When does the well e^(−r) + 10e^(−6r) first bind in the s wave? Pointwise and averaged bounds

Take H = −∇² − g v(r) (ħ = 1, mass ½) in the continuum in three dimensions, with v(r) = e^(−r) + 10e^(−6r). Bound states with ℓ = 0 appear at g = g₁, g₂, …. Write the radial function at zero energy as f/r, and bound g₁ by iterating from f₀ = 1 − e^(−r). Compare the start 1 − e^(−2r), and the case of v multiplied by e^(−r).

Bounds are rounded outwards (lower ones down, upper ones up), and Temple's parameter ρ is rounded down. Errors and gaps come from the printed numbers.

Let h = Gf be the bounded solution of −h″ = v f with h(0) = 0. G has a positive kernel and eigenvalues 1/gⱼ, so g₁ lies between the extremes of f/Gf for any positive f (Collatz–Wielandt). Put fₙ₊₁ = Gfₙ.

v f₀ = e^(−r) − e^(−2r) + 10e^(−6r) − 10e^(−7r)
f₁ = 1453/1764 − e^(−r) + e^(−2r)/4 − 5e^(−6r)/18 + 10e^(−7r)/49
f₀/f₁ has its minimum 1/(1453/1764) = 1764/1453 ≈ 1.2140 at r = ∞, and has its maximum, from the slopes, 1/(31/42) = 42/31 ≈ 1.3548 at r = 0.
v f₁ = 1453e^(−r)/1764 − e^(−2r) + e^(−3r)/4 + 7265e^(−6r)/882 − 185e^(−7r)/18 + 265e^(−8r)/98 − 25e^(−12r)/9 + 100e^(−13r)/49
f₂ = 18761699/28619136 − 1453e^(−r)/1764 + e^(−2r)/4 − e^(−3r)/36 − 7265e^(−6r)/31752 + 185e^(−7r)/882 − 265e^(−8r)/6272 + 25e^(−12r)/1296 − 100e^(−13r)/8281
f₁/f₂ has its minimum (1453/1764)/(18761699/28619136) = 23573472/18761699 ≈ 1.2565 at r = ∞, and has its maximum, from the slopes, (31/42)/(22609/39312) = 29016/22609 ≈ 1.2834 at r = 0. Then f₃ is found in the same way, but not written out.

G is symmetric, so aᵢ₊ⱼ = ∫₀^∞ v fᵢ fⱼ dr depends only on i + j, and each aₖ/aₖ₊₁ is a Rayleigh quotient above g₁.
a₀ = 1 − 1 + 1/3 + 5/3 − 20/7 + 5/4 = 11/28 ≈ 0.3928571
a₁ = 596311/1926288 ≈ 0.3095648, a₀/a₁ = 756756/596311 ≈ 1.269063
a₂ ≈ 0.2440768, a₁/a₂ ≈ 1.268309
a₃ ≈ 0.1924696, a₂/a₃ ≈ 1.268132
a₄ ≈ 0.1517794, a₃/a₄ ≈ 1.268088

Temple's inequality needs a number ρ ≤ g₂. Here Tr G = ∫ r v dr = 23/18 ≈ 1.2778, so g₁ ≤ a₁/a₂ ≤ 1.269 gives g₂ ≥ 1/(23/18 − 1/1.269) ≥ 2.04. With ρ = 2.04, g₁ ≥ (ρaₖ₊₁ − aₖ)/(ρaₖ₊₂ − aₖ₊₁) if the numerator is positive, and k = 0 gives about 0.238655/0.188352. The row for fₙ gives the extremes of fₙ₋₁/fₙ, and then Temple's lower and Rayleigh's upper bound from the unrounded moments up to a₂ₙ, each pair with its relative gap.

iterate | least ratio | greatest | gap/g₁ | Temple | Rayleigh | gap/g₁
f₁ | 1.214 | 1.355 | 11% | 1.2670 | 1.26831 | 0.10%
f₂ | 1.256 | 1.284 | 2.2% | 1.268015 | 1.268088 | 0.0058%
f₃ | 1.2653 | 1.2726 | 0.58% | 1.2680688 | 1.2680736 | 0.00038%

A validated node count gives 1.268072586 < g₁ < 1.268072588, and g₂ ≈ 4.906. Measured from the middle of that interval, the last step divided the least ratio's error by 4.4 and Rayleigh's by 15. Knowing g₂ ≥ 4.9 would raise Temple's bound at f₂ to 1.26807227, and cut its error from 0.0045% to 0.000025%.

Starting instead from f₀ = 1 − e^(−2r):
v f₀ = e^(−r) − e^(−3r) + 10e^(−6r) − 10e^(−8r)
f₁ = 97/96 − e^(−r) + e^(−3r)/9 − 5e^(−6r)/18 + 5e^(−8r)/32
f₀/f₁ has its minimum 1/(97/96) = 96/97 ≈ 0.98969 at r = ∞, and has its maximum, from the slopes, 2/(13/12) = 24/13 ≈ 1.8462 at r = 0. Indeed f₀ − (96/97)f₁ = z(1 − z)(288 − 3z − 35z² − 35z³ − 35z⁴ + 45z⁵ + 45z⁶)/291 ≥ 0, with z = e^(−r).
v f₁ = 97e^(−r)/96 − e^(−2r) + e^(−4r)/9 + 485e^(−6r)/48 − 185e^(−7r)/18 + 365e^(−9r)/288 − 25e^(−12r)/9 + 25e^(−14r)/16
f₂ = 240791/285768 − 97e^(−r)/96 + e^(−2r)/4 − e^(−4r)/144 − 485e^(−6r)/1728 + 185e^(−7r)/882 − 365e^(−9r)/23328 + 25e^(−12r)/1296 − 25e^(−14r)/3136
f₁/f₂ has its minimum (97/96)/(240791/285768) = 1154979/963164 ≈ 1.1992 at r = ∞, and has its maximum, from the slopes, (13/12)/(3515/4536) = 4914/3515 ≈ 1.3980 at r = 0.
a₀ = 1 − 2/3 + 1/5 + 5/3 − 5/2 + 1 = 7/10 = 0.7
a₁ = 852757/1596672 ≈ 0.5340840, a₀/a₁ = 5588352/4263785 ≈ 1.310655
a₂ ≈ 0.4175252, a₁/a₂ ≈ 1.279166
So a₁/a₂ gives g₁ ≤ 1.280, an error of 0.94% instead of 0.019%, and f₁/f₂ lies between 1.199 and 1.40, a gap of 16% instead of 2.2%.

For v multiplied by e^(−r), from f₀ = 1 − e^(−r):
v f₀ = e^(−2r) − e^(−3r) + 10e^(−7r) − 10e^(−8r)
f₁ = 2635/14112 − e^(−2r)/4 + e^(−3r)/9 − 10e^(−7r)/49 + 5e^(−8r)/32
f₀/f₁ has an interior minimum just above 2.85 at r ≈ 0.064, and has its maximum 1/(2635/14112) = 14112/2635 ≈ 5.3556 at r = ∞.
v f₁ = 2635e^(−2r)/14112 − e^(−4r)/4 + e^(−5r)/9 + 13175e^(−7r)/7056 − 265e^(−9r)/98 + 365e^(−10r)/288 − 100e^(−14r)/49 + 25e^(−15r)/16
f₂ = 15380431/311169600 − 2635e^(−2r)/56448 + e^(−4r)/64 − e^(−5r)/225 − 13175e^(−7r)/345744 + 265e^(−9r)/7938 − 73e^(−10r)/5760 + 25e^(−14r)/2401 − e^(−15r)/144
f₁/f₂ has its minimum, from the slopes, (29/84)/(1613/15435) = 21315/6452 ≈ 3.3036 at r = 0, and has its maximum (2635/14112)/(15380431/311169600) = 58101750/15380431 ≈ 3.7776 at r = ∞.
a₀ = 1/2 − 2/3 + 1/4 + 10/7 − 5/2 + 10/9 = 31/252 ≈ 0.1230159
a₁ = 4424963/130394880 ≈ 0.03393510, a₀/a₁ = 16040640/4424963 ≈ 3.625034
a₂ ≈ 0.0095857179, a₁/a₂ ≈ 3.540173
a₃ ≈ 0.0027227076, a₂/a₃ ≈ 3.520656
a₄ ≈ 0.00077439014, a₃/a₄ ≈ 3.515938
Tr G = 89/196 ≈ 0.45408 and g₁ ≤ a₁/a₂ ≤ 3.541 allow ρ = 5.82. Temple's quotient at f₂ is about 0.00626044/0.00178424, so the moments give 3.5087 ≤ g₁ ≤ 3.5160, while f₁/f₂ lies between 3.30 and 3.78. These gaps are 0.21% and 14% of the node count's g₁ ≈ 3.514.